Temple and Schur bounds for Ni₅ as a 5-site fragment of the triangular lattice

All 5 sites are Ni²⁺ (s = 1). H = Σ J Sᵢ·Sⱼ over 6 bonds (model values, cm⁻¹):
J = 24 on 3–5
J = 20 on 1–2, 1–3, 2–3, 2–4, 3–4
Bound E(S), the lowest energy of total spin S, and find the ground state's spin.

Bounds are rounded outwards (lower ones down, upper ones up), and the squared elements w and the terms of Schur's sum are rounded up. Errors and differences come from the printed numbers.

With S(…) summing spins, H is H₀ = 20 S(1,4)·S₂ + 20 S(1,2,4,5)·S₃ plus V = 4 S₃·S₅. If S(1,4), S(1,2,4) and S(1,2,4,5) have spins a, b and c, H₀ has Kambe's levels ε = −10 a(a+1) + 10 b(b+1) − 10 c(c+1) + 10 S(S+1) − 40. Also 4 S₃·S₅ ≥ −4×1×(1 + 1) = −8.

By Weyl, a sector's nth level is at least its nth ε − 8; ρ is this bound for n = 2. Its first Kambe state has ⟨H⟩ = η ≥ E, where each bond of V adds J × projection factors × the dot product of the groups it joins. V's squared elements w to other states follow from 6j symbols, and only nonzero ones are listed. Temple gives E ≥ η − Σw/(ρ − η) if η < ρ. The Schur complement gives E ≥ L if L < ρ and Σ w/(ε − 8 − L) ≤ η − L.

S = 1, 15 multiplets: (a, b, c) = (2, 1, 2) at ε = −120, (2, 1, 1) at −80, (1, 1, 2) at −80, (2, 2, 2) at −80, …
  η = −120 + 4×(1/2)×(−3) = −126, and ρ = −88.
  To (2, 1, 1) at −80: w = 4²×5/12 < 6.667
  Temple: E ≥ −126 − 6.667/38 ≥ −126.176.
  Schur: L = −126.175 works, as 6.667/38.175 ≤ 0.1747 ≤ 0.175.

S = 2, 15 multiplets: (a, b, c) = (2, 2, 3) at ε = −100, (2, 1, 2) at −80, (1, 2, 3) at −60, (2, 1, 1) at −40, …
  η = −100 + 4×(1/3)×(−4) = −316/3, between −105.3334 and −105.3333, and ρ = −88.
  To (2, 2, 2) at −40: w = 4²×28/45 < 9.956
  Temple: E ≥ −105.3334 − 9.956/17.3333 ≥ −105.908.
  Schur: L = −105.507 works, as 9.956/57.507 ≤ 0.1732 ≤ 0.1736.

S = 0, 6 multiplets: (a, b, c) = (2, 1, 1) at ε = −100, (1, 0, 1) at −80, (1, 1, 1) at −60, (2, 2, 1) at −60, …
  η = −100 + 4×(1/2)×(−2) = −104, and ρ = −88.
  Every w vanishes, so E = η.

Diagonalization certifies −126.152105 ≤ E(1) ≤ −126.152104. Errors from that upper end, relative to η − E ≈ −126 + 126.152104 = 0.152104, with Schur and Ritz keeping the lowest Kambe states exactly:
  Weyl: ≥ −128 (1215%)
  Temple: ≥ −126.176 (16%)
  1 state: ≥ −126.175 (15%), ≤ −126 (100%)
  4 states: ≥ −126.15226 (0.10%), ≤ −126.1509 (0.79%)
  7 states: ≥ −126.152105 (<0.01%), ≤ −126.152104 (<0.01%)
Second-order perturbation theory, −126 − 6.667/40 ≈ −126.167, is too low by 9.8% of η − E.

For other spins Weyl gives E(3) ≥ −68 from (2, 3, 4), E(4) ≥ 12 from (2, 3, 4), E(5) ≥ 112 from (2, 3, 4). So S = 1 is lowest, by between −105.507 + 126.152104 = 20.645104 and −105.3333 + 126.152105 = 20.818805 cm⁻¹.